A stack of three layers of electrons

Fermions with the Coulomb interaction fill parallel planes, each with density 1/(πr_s²) and a neutralizing background in that plane, with no tunnelling. In Hartree units, we bound the ground-state energy per particle, ε, for d = 0.4, 1 and 2.

Layer | Height z | Charge | r_s | Flavours | Principal masses
1 | 0 | −1 | 0.8 | 6 | 2
2 | d | −1 | 0.6 | 2 | 1, 2
3 | 3d | −1 | 0.8 | 6 | 0.5

Bounds on ε are rounded outwards (lower ones down, upper ones up). Gaps and the trial's gain come from the printed numbers.

A layer with ν flavours has kinetic energy at least t = 1/(ν m r_s²), and its Fermi sea has the exchange energy −8/(3π√ν r_s), with m the masses' geometric mean and exchange reduced by the ellipse. From above, each layer is independently a sea, a polarized sea or a crystal (a polarized determinant of Gaussians on a triangular lattice). Let x be its share of the particles.

Layer | Share x | t | Exchange | Best state | Kinetic | Potential
1 | 9/34 | 0.1302 | −0.433 | sea | 0.1302 | −0.4332
2 | 16/34 | 0.9821 | −0.993 | sea | 0.9821 | −0.9929
3 | 9/34 | 0.5208 | −0.433 | sea | 0.5208 | −0.4332
So Σxt = 0.6345 and ε ≤ −0.062.

From below (Onsager, Lieb–Narnhofer), smear each charge of layer i, and its background, over a ball of radius Rᵢ, and let zᵢⱼ be the layers' distances. By Newton's theorem that can only lower repulsion. The smeared energy is positive, once the self-energies 3x/(5R) are added. A sheet's potential is −2πn|z|, so unsmearing the backgrounds costs xᵢ⟨|zᵢⱼ + h − h′| − zᵢⱼ⟩/r_s,j² for each ordered pair of layers, h and h′ being heights in their balls. Within a layer that's 18xR/(35r_s²). For hollow shells 3/5 and 18/35 become 1/2 and 2/3.

d = 0.4 | 1 | 2 | 3
R | 0.6 | 0.55 | 0.77
R/r_s | 0.75 | 0.92 | 0.96
self-energy | 0.2647 | 0.5134 | 0.2063
own background | 0.1276 | 0.3697 | 0.1638
The overlap 1–2 (0.6 + 0.55 > 0.4) costs 0.0727 and 2–3 (0.55 + 0.77 > 0.8) costs 0.0087. The remaining overlap 1–3 costs less than 0.0001. So ε ≥ 0.6345 − 0.9844 − 0.6611 − 0.0815, which certifies −1.093.

d = 1 | 1 | 2 | 3
R | 0.82 | 0.64 | 0.86
R/r_s | 1.0 | 1.1 | 1.1
self-energy | 0.1937 | 0.4412 | 0.1847
own background | 0.1744 | 0.4303 | 0.1829
The overlap 1–2 (0.82 + 0.64 > 1) costs 0.0033. So ε ≥ 0.6345 − 0.8196 − 0.7876 − 0.0033, which certifies −0.976.

d = 2 | 1 | 2 | 3
R | 0.86 | 0.65 | 0.86
R/r_s | 1.1 | 1.1 | 1.1
self-energy | 0.1847 | 0.4344 | 0.1847
own background | 0.1829 | 0.4370 | 0.1829
No two layers' balls overlap. So ε ≥ 0.6345 − 0.8038 − 0.8028, which certifies −0.973.

ε ≥ | d = 0.4 | d = 1 | d = 2
equal shells | −1.186 (R = 0.49) | −1.055 (R = 0.58) | −1.053 (R = 0.59)
unequal shells | −1.166 | −1.038 | −1.036
unequal balls | −1.093 | −0.976 | −0.973
best gap/0.697, the trial's gain over Σxt | 148% | 131% | 131%